A spin-4 Bose gas with collision energies 5, 0, 5, 6, 4: bounds for all particle numbers

N bosons of spin f = 4 share one spatial mode, so each has 9 states. With n_F the number of pairs of total spin F = 0, 2, 4, 6, 8,
H = 5 n₀ + 5 n₄ + 6 n₆ + 4 n₈.
Bound the ground-state energy E_N for every N, and the energy per pair e = lim 2E_N/N².

Bounds are rounded outwards (lower ones down, upper ones up), and the certificate's constant and x_F terms down. Gaps and percentages come from the printed numbers.

The energy per pair is linear in the fractions x_F of pairs with each F, and any condensate bounds it from above. In one Zeeman state the x_F are squared Clebsch–Gordan coefficients, and the energies are about 4 for |4⟩, 4.933 for |3⟩, 4.824 for |2⟩, 3.738 for |1⟩ and 4.100 for |0⟩. The lowest has x = (0, 50/231, 180/1001, 7/33, 56/143). Among all superpositions of two Zeeman states, the following have the two lowest interior minima. The state √p |4⟩ + √(1 − p) |−4⟩ has 4 p² + 4 (1 − p)² + (28156/6435) p(1 − p), which is 19909/6435 ≤ 3.094 at p = 1/2. The state √p |2⟩ + √(1 − p) |0⟩ has at most (3449/715) p² + 4.0998 (1 − p)² + (5130/1001) p(1 − p), which is at most 3.478 at p = 0.405. A search over all 9 amplitudes finds nothing below the best of these, so e ≤ 3.094, with x ≈ (0.111, 0.283, 0.098, 0.008, 0.500).

For k = 1, …, 8, the rank-k multipole's square, N + 2 Σ R_k(F) n_F with the 6j symbol R_k(F) = 9{4 4 F; 4 4 k}, isn't negative. So G_k = Σ R_k(F) x_F ≥ −1/(N − 1), which tends to 0. Minimizing over the x_F under such conditions bounds e from below. Start from e ≥ 0 at x₂ = 1, and each time impose the violated one that gains most. Only the closest runners-up are named, and bounds come from the unrounded minima.
1. G₁ = (−20 x₀ − 17 x₂ − 10 x₄ + x₆ + 16 x₈)/20 is −0.85 there. Imposing G₁ ≥ 0 gives e ≥ 2.060, at x₂ = 16/33 and x₈ = 17/33. In its place, G₆ (which was −0.51) would give 1.696, G₃ (which was −0.22) would give 1.569 and G₄ (which was −0.15) would give 0.649.
2. G₆ = (2860 x₀ − 1469 x₂ + 1030 x₄ + 601 x₆ + 16 x₈)/2860 is −16/65 there. Imposing G₆ ≥ 0 gives e ≥ 2.906, at x₀ ≈ 0.158, x₂ ≈ 0.313 and x₈ ≈ 0.529. In its place, G₄ (which was −0.022) would give 2.161.
3. G₃ = (−770 x₀ − 167 x₂ + 365 x₄ − 119 x₆ + 196 x₈)/770 is −0.091 there. Imposing G₃ ≥ 0 gives e ≥ 3.051, at x₀ = 1/9, x₂ = 200/693, x₄ = 2/21 and x₈ = 50/99. In its place, G₇ (which was −0.078) would give 3.051.
All 8 now hold. As Σ x_F = 1,
5 x₀ + 5 x₄ + 6 x₆ + 4 x₈ ≥ 3.0518 + 0.6458 G₁ + 4.196 G₆ + 1.603 G₃ + 2.2818 x₆,
so for every N, 3.0518 N(N − 1) − 6.4448 N ≤ 2E_N ≤ (19909/6435) N(N − 1). This certificate is rounded.

Unrounded, the best condensate has G₁ = 0, G₂ ≈ 0.51, G₃ = 0, G₄ ≈ 0.098, G₅ = 0, G₆ ≈ 0.0056, G₇ = 0, G₈ ≈ 0.26. With its energy rounded up to 3.094, the excess of 0.0422 over 3.0518 comes from the certificate's terms (multiplier times value in the unrounded state), led by 4.196·0.00559 for G₆ (56%) and 2.2818·0.00808 for x₆ (44%).

Any q of the bosons have at least the q-particle ground energy, so that energy per pair also bounds e. It can be taken for the plain H, or after subtracting the best multiples of the G_k.
q | levels | e ≥, plain | e ≥, with G_k | gap | time
2 | 5 | 0.000 | 3.051 | 3.4% | 1 ms
3 | 13 | 2.042 | 3.052 | 3.3% | 0.1 s
4 | 33 | 2.168 | 3.055 | 3.1% | 0.2 s
6 | 151 | 2.634 | 3.060 | 2.7% | 0.6 s
8 | 526 | 2.759 | 3.063 | 2.5% | 2 s
Gaps are shares of 196/45 − 3.094, the gain over the mean pair energy. So 3.063 ≤ e ≤ 3.094, with the lower bound from the row q = 8, whose own certificate isn't printed. With the energy capped at that upper bound, the linear program proves that the optimal condensate has 0.097 ≤ x₀ and a spin per boson, √(20 G₁), of at most 0.86.

At finite N, the bounds on E_N are:
N | ≥ (same certificate) | ≥ (linear program at this N) | ≤ (diagonalization) | ≤ (condensate)
6 | 26.4 | 29.2 | 39.6 | 46.5
8 | 59.6 | 62.2 | 77.3 | 86.7
9 | 80.8 | 83.1 | 101.7 | 111.4
12 | 162.7 | 163.1 | 190.3 | 204.2
16 | 314.6 | 314.6 | 352.8 | 371.3